2 + 12 unequal charges on the sphere S² with the Coulomb repulsion 1/r

14 classical particles lie on the unit sphere in ℝ³: 2 of kind A with charge q = 1 and 12 of kind B with charge q = 2. A pair at chord distance r has the energy qq′ times 1/r. Enclose the lowest total energy E₀.

Bounds are rounded outwards (lower ones down, upper ones up). Unless stated otherwise, gaps come from the printed bounds, and shares of the gap are rounded so that they add up.

With t = x·y = 1 − r²/2, two unit charges have f(t) = 1/(2 − 2t)^(1/2). The zonal polynomials of S² are P₁ = t, P₂ = (3t² − 1)/2, P₃ = (5t³ − 3t)/2, P₄ = (35t⁴ − 30t² + 3)/8, … By the addition theorem, Σ_ij z_i z_j P_k(t_ij) ≥ 0 for any weights z.

First take z = q. Then any h = Σ c_k P_k ≤ f with c₁, c₂, … ≥ 0 gives E₀ ≥ [676c₀ − 50h(1)]/2, as Σq = 26 and Σq² = 50. That is the Delsarte–Yudin problem for M = 338/25 ≈ 13.52 equal particles. If their low multipoles vanished, a particle's partners would have Σ t^j = M⟨t^j⟩ − 1, with the uniform average ⟨t^j⟩, that is −1, 3.5067, −1, 1.704, −1, 0.9314, … The best h of degree m touches f at the nodes t of their Gauss or Radau rule, with weights w, and proves 25 Σ w f. The table uses the unrounded t and w.
m | t (w) | f(t) | lower bound
1 | −0.080 (12.52) | 0.6805 | 212.9
2 | −1 (3.06), 0.218 (9.46) | 0.5000, 0.7994 | 227.3
3 | −0.629 (5.96), 0.419 (6.56) | 0.5541, 0.9275 | 234.66
4 | −1 (1.23), −0.409 (5.9), 0.489 (5.39) | 0.5000, 0.5958, 0.9896 | 236.634
5 | −0.873 (2.29), −0.299 (5.21), 0.508 (5.03) | 0.5167, 0.6204, 1.008 | 236.995

A single h touches f at the same t for all pairs, whatever their charges. Instead give pairs of the kinds a and b their own h_ab = c_ab + Σ G_k[a, b] P_k ≤ f. If the matrices G_k are positive semidefinite, each multipole term T_k = ½ Σ_ij q_i q_j G_k[a_i, a_j] P_k(t_ij) is nonnegative, and E is a constant plus Σ_pairs qq′(f − h_ab) + Σ T_k. A certificate of degree 4, checked in interval arithmetic, is
h_AA = 0.8513 + 0.614 P₁ + 0.395 P₂ + 0.231 P₃ + 0.098 P₄
h_AB = 0.8463 + 0.575 P₁ + 0.343 P₂ + 0.175 P₃ + 0.06 P₄
h_BB = 0.8363 + 0.539 P₁ + 0.298 P₂ + 0.133 P₃ + 0.037 P₄
The G_k pass an exact positivity test, with determinants 0.00032, 6.1×10⁻⁵, 9.8×10⁻⁵, 2.6×10⁻⁵. The constant is qq′c_ab for each pair, less ½q² Σ_k G_k[a, a] for each particle:
E₀ ≥ 1 × 0.8513 + 48 × 0.8463 + 264 × 0.8363 − 1 × 1.338 − 24 × 1.007 = 236.7509.

Semidefinite programs give the best certificates. The middle columns are the dual optimum's nearest shell with at least 0.05 partners, as t (partners), and are uncertified.
degree | A around A | A around B | B around B | lower bound | seconds
1 | −0.003 (1) | −0.044 (2) | −0.087 (11) | 213.0 | 0.09
2 | 0.328 (1) | 0.27 (1.48) | 0.207 (8.33) | 227.3 | 0.1
4 | 0.668 (0.77) | 0.577 (0.77) | 0.47 (4.85) | 236.783 | 0.2
5 | 0.733 (0.32) | 0.618 (0.69) | 0.485 (4.57) | 237.220 | 0.3
6 | 0.733 (0.32) | 0.618 (0.69) | 0.485 (4.57) | 237.220 | 0.3
10 | 0.043 (0.57) | 0.623 (0.72) | 0.489 (4.43) | 237.269 | 0.5
18 | 0.043 (0.55) | 0.622 (0.72) | 0.489 (4.43) | 237.269 | 0.9

The best of 800 numerical descents (point group C2) has its nearest pairs in these ranges (up to four in a row).
pairs | t (partners) | energy of all such pairs
A around A | 0.66 (1) | 1.2179
A around B | 0.69 to 0.68 (0.33), 0.6 (0.17), 0.35 (0.17), −0.02 to −0.06 (0.33) | 37.5330
B around B | 0.56 to 0.42 (4.5), 0.09 (0.33), −0.01 (0.17), −0.25 to −0.33 (2.17) | 198.7334
So 237.269 ≤ E₀ ≤ 237.485. Relative to the correlation energy (the 75.52 saved over random positions), the gap is 0.65% with a single h of degree 5, and with matrices 32% at degree 1, 13% at 2, 0.93% at 4, 0.35% at 5, 0.35% at 6, 0.29% at 10 and 0.29% at 18.

From unrounded values, the last gap comes from f − h on AB pairs (30%), f − h on BB pairs (25%), T₅ (10%), T₄ (8%) and other terms, each no larger (27% in all). In the degree-18 certificate, the top eigenvectors of G₁, G₂, …, times the charges, weight a B 1.85, 1.71, 1.47, 1.25, 0.83 times as much as an A, against the charge ratio 2.